Energy bounds for the spin-½ Heisenberg chain with bonds from the substitution A → AABB, B → A

An infinite chain has spins Sₙ of length ½ (ħ = 1). A bond of type A adds 0.5 Sₙ·Sₙ₊₁ to H, and one of type B adds Sₙ·Sₙ₊₁. The letters are those of the infinite word that A → AABB, B → A generates. Bound the ground-state energy per site, e.

Bounds are rounded outwards (lower ones down, upper ones up). Gaps come from the printed bounds.

The word begins AABBAABBAAAABBAABBAAAABB. The letter counts transform by [[2, 1], [2, 0]], with leading eigenvalue 1 + √3, so A and B have frequencies √3/3 and (3 − √3)/3. Counting longer words in the substituted ones gives theirs likewise. Share each term equally among the windows of three spins that hold it. H is the sum of the windows' operators, so e is at least the mean of their lowest levels.

bonds | frequency | operator | lowest level
AA | (−1 + √3)/2 | 0.25 S₁·S₂ + 0.25 S₂·S₃ | −0.25
AB | (3 − √3)/6 | 0.25 S₁·S₂ + 0.5 S₂·S₃ | −(3 + 2√3)/16 ≈ −0.4040
BA | (3 − √3)/6 | 0.5 S₁·S₂ + 0.25 S₂·S₃ | −(3 + 2√3)/16 ≈ −0.4040
BB | (3 − √3)/6 | 0.5 S₁·S₂ + 0.5 S₂·S₃ | −0.5

So e ≥ −0.3680.

On four spins equal shares give −0.3866. Shares may depend on the word, if they still add up along the chain. These optimized and rounded ones do better:

bonds | frequency | operator | lowest level
AAA | (−3 + 2√3)/3 | 0.1 S₁·S₂ + 0.3 S₂·S₃ + 0.1 S₃·S₄ | −(5 + 2√7)/40 ≈ −0.2573
AAB | (3 − √3)/6 | 0.1 S₁·S₂ + 0.3 S₂·S₃ + 0.15 S₃·S₄ | −(11 + 2√31)/80 ≈ −0.2767
ABB | (3 − √3)/6 | 0.1 S₁·S₂ + 0.5 S₂·S₃ + 0.35 S₃·S₄ | −(19 + 2√91)/80 ≈ −0.4760
BAA | (3 − √3)/6 | 0.15 S₁·S₂ + 0.3 S₂·S₃ + 0.1 S₃·S₄ | −(11 + 2√31)/80 ≈ −0.2767
BBA | (3 − √3)/6 | 0.35 S₁·S₂ + 0.5 S₂·S₃ + 0.1 S₃·S₄ | −(19 + 2√91)/80 ≈ −0.4760

So e ≥ −0.3580.

On five spins equal shares give −0.3502. These optimized and rounded ones do better:

bonds | frequency | operator | lowest level
AAAA | (−3 + 2√3)/6 | 0.08 S₁·S₂ + 0.16 S₂·S₃ + 0.18 S₃·S₄ + 0.08 S₄·S₅ | −0.2341
AAAB | (−3 + 2√3)/6 | 0.08 S₁·S₂ + 0.14 S₂·S₃ + 0.06 S₃·S₄ + 0.02 S₄·S₅ | −0.1434
AABB | (3 − √3)/6 | 0.1 S₁·S₂ + 0.2 S₂·S₃ + 0.3 S₃·S₄ + 0.18 S₄·S₅ | −0.3663
ABBA | (3 − √3)/6 | 0.16 S₁·S₂ + 0.5 S₂·S₃ + 0.5 S₃·S₄ + 0.16 S₄·S₅ | −0.6208
BAAA | (−3 + 2√3)/6 | 0.02 S₁·S₂ + 0.06 S₂·S₃ + 0.16 S₃·S₄ + 0.08 S₄·S₅ | −0.1546
BAAB | (2 − √3)/2 | 0.02 S₁·S₂ + 0.04 S₂·S₃ + 0.04 S₃·S₄ + 0.02 S₄·S₅ | −(2 + √13)/100 ≈ −0.0561
BBAA | (3 − √3)/6 | 0.18 S₁·S₂ + 0.3 S₂·S₃ + 0.2 S₃·S₄ + 0.1 S₄·S₅ | −0.3663

So e ≥ −0.3347.

From above, cut the chain into blocks in symmetrized ground states, so that cut bonds average to zero. For example, open blocks have ground energies −0.375 for A, −0.750 for B, −0.808 for AAA, −1.161 for AAB and −1.286 for ABB. Optimized cuts give e ≤ −0.266 for blocks of up to 2 spins, −0.300 for 4, −0.306 for 6, −0.309 for 8, −0.312 for 10, −0.312 for 12 and −0.314 for 14. With up to six, the main blocks are BBA (54% of the spins) and BBAAA (46%). After 7 substitutions A and B become blocks of 1552 and 568 spins that tile the chain with the frequencies of A and B. On them, matrix-product states of bond dimension 16 have energies of at most −496.13 and −181.53, so the mean energy over the mean length gives e ≤ −0.3196.

In the optimized lower bounds below, each window may pass to the next any operator on their common spins, which can beat the shares printed above. A gap is the distance to −0.3196, as a fraction of |e| ≈ 0.3196.

spins | words | equal shares | gap | optimized | gap | time
3 | 4 | −0.3680 | 15% | −0.3680 | 15% | 0.1 s
4 | 5 | −0.3866 | 21% | −0.356 | 11% | 0.2 s
5 | 7 | −0.3502 | 9.6% | −0.334 | 4.5% | 0.4 s
6 | 8 | −0.359 | 12% | −0.334 | 4.5% | 0.7 s
7 | 9 | −0.343 | 7.3% | −0.3275 | 2.5% | 1 s
8 | 10 | −0.348 | 8.9% | −0.3274 | 2.4% | 4 s

Hence −0.3274 ≤ e ≤ −0.3196. The lower bound comes from the optimized windows of eight spins in this table, by a separate certificate that is not printed.